A particle in a wavy disc with the harmonics 2 and 6

A hard wall follows (1.5ρ cos t, ρ sin t), with ρ = 1 + 0.15 cos 2t − 0.02 cos 6t. Bound the lowest eigenvalue λ of the continuum −∇² inside.

Bounds, including those on the sums u and v, are rounded outwards (lower ones down, upper ones up). Percentages come from the printed bounds.

The area is 1.517175π, so Faber–Krahn gives λ ≥ 3.811. In polar coordinates, these two sums solve −∇²ψ = k²ψ exactly, for k = 2.15 and 2.21:

u = J₀(2.15r) + 0.94 J₂(2.15r) cos 2θ + 0.3 J₄(2.15r) cos 4θ − 2.5 J₆(2.15r) cos 6θ
v = J₀(2.21r) + 0.92 J₂(2.21r) cos 2θ + 0.23 J₄(2.21r) cos 4θ − 1.8 J₆(2.21r) cos 6θ

Along the part of the wall that symmetry doesn't repeat, with each term rounded to four decimals and left out if that gives zero:

t | r, θ | u on the wall | v on the wall
0° | 1.695, 0.0° | −0.3956 + 0.4116 + 0.0680 − 0.0779 = 0.0061 | −0.4013 + 0.3863 + 0.0557 − 0.0643 = −0.0236
7.5° | 1.688, 5.0° | −0.3944 + 0.4075 + 0.0632 − 0.0660 = 0.0103 | −0.4007 + 0.3830 + 0.0519 − 0.0545 = −0.0203
15° | 1.663, 10.1° | −0.3893 + 0.3955 + 0.0493 − 0.0346 = 0.0209 | −0.3978 + 0.3734 + 0.0405 − 0.0286 = −0.0125
22.5° | 1.611, 15.4° | −0.3747 + 0.3736 + 0.0282 + 0.0028 = 0.0299 | −0.3875 + 0.3559 + 0.0232 + 0.0023 = −0.0061
30° | 1.524, 21.1° | −0.3391 + 0.3344 + 0.0052 + 0.0268 = 0.0273 | −0.3584 + 0.3226 + 0.0043 + 0.0223 = −0.0092
37.5° | 1.407, 27.1° | −0.2688 + 0.2675 − 0.0128 + 0.0285 = 0.0144 | −0.2952 + 0.2617 − 0.0107 + 0.0237 = −0.0205
45° | 1.275, 33.7° | −0.1602 + 0.1711 − 0.0211 + 0.0162 = 0.0060 | −0.1920 + 0.1694 − 0.0176 + 0.0136 = −0.0266
52.5° | 1.146, 41.0° | −0.0298 + 0.0579 − 0.0202 + 0.0040 = 0.0119 | −0.0640 + 0.0579 − 0.0170 + 0.0033 = −0.0198
60° | 1.037, 49.1° | 0.0942 − 0.0538 − 0.0144 − 0.0023 = 0.0237 | 0.0602 − 0.0542 − 0.0121 − 0.0019 = −0.0080
67.5° | 0.957, 58.1° | 0.1909 − 0.1522 − 0.0069 − 0.0035 = 0.0283 | 0.1582 − 0.1539 − 0.0058 − 0.0029 = −0.0044
75° | 0.906, 68.1° | 0.2543 − 0.2313 + 0.0004 − 0.0017 = 0.0217 | 0.2229 − 0.2346 + 0.0003 − 0.0014 = −0.0128
82.5° | 0.878, 78.8° | 0.2884 − 0.2845 + 0.0059 + 0.0008 = 0.0106 | 0.2578 − 0.2889 + 0.0050 + 0.0007 = −0.0254
90° | 0.870, 90.0° | 0.2990 − 0.3036 + 0.0080 + 0.0020 = 0.0054 | 0.2686 − 0.3084 + 0.0068 + 0.0017 = −0.0313

A fine grid with a bound on the second derivative proves u ≥ 0.0053 and v ≤ −0.0040 on the whole wall. As v(0) = 1, a nodal domain of v lies inside, so λ ≤ 2.21² = 4.8841. If u were negative somewhere inside, that nodal domain would have the level 2.15², and so by Faber–Krahn an area of at least 1.251π. For r ≤ 0.55, |Jₘ(x)| ≤ (x/2)ᵐ/m! gives u ≥ J₀(1.1825) − 0.166 > 0. The remaining area 1.214675π is too small. So u is positive, and by Barta λ ≥ 2.15² = 4.6225. Linear programs for the coefficients, which must leave a margin for the gaps in the grid, give:

highest order | lower | upper | gap/upper | time
0 | 2.01 | 7.65 | 74% | 0.2 s
2 | 4.58 | 4.92 | 6.9% | 0.4 s
4 | 4.59 | 4.92 | 6.7% | 0.4 s
8 | 4.709 | 4.802 | 1.9% | 0.6 s
14 | 4.7503 | 4.7592 | 0.19% | 0.9 s
22 | 4.7514 | 4.7582 | 0.14% | 1.1 s
34 | 4.7514 | 4.7581 | 0.14% | 1.7 s

The best lower bound, 4.7514, beats Faber–Krahn by 25%.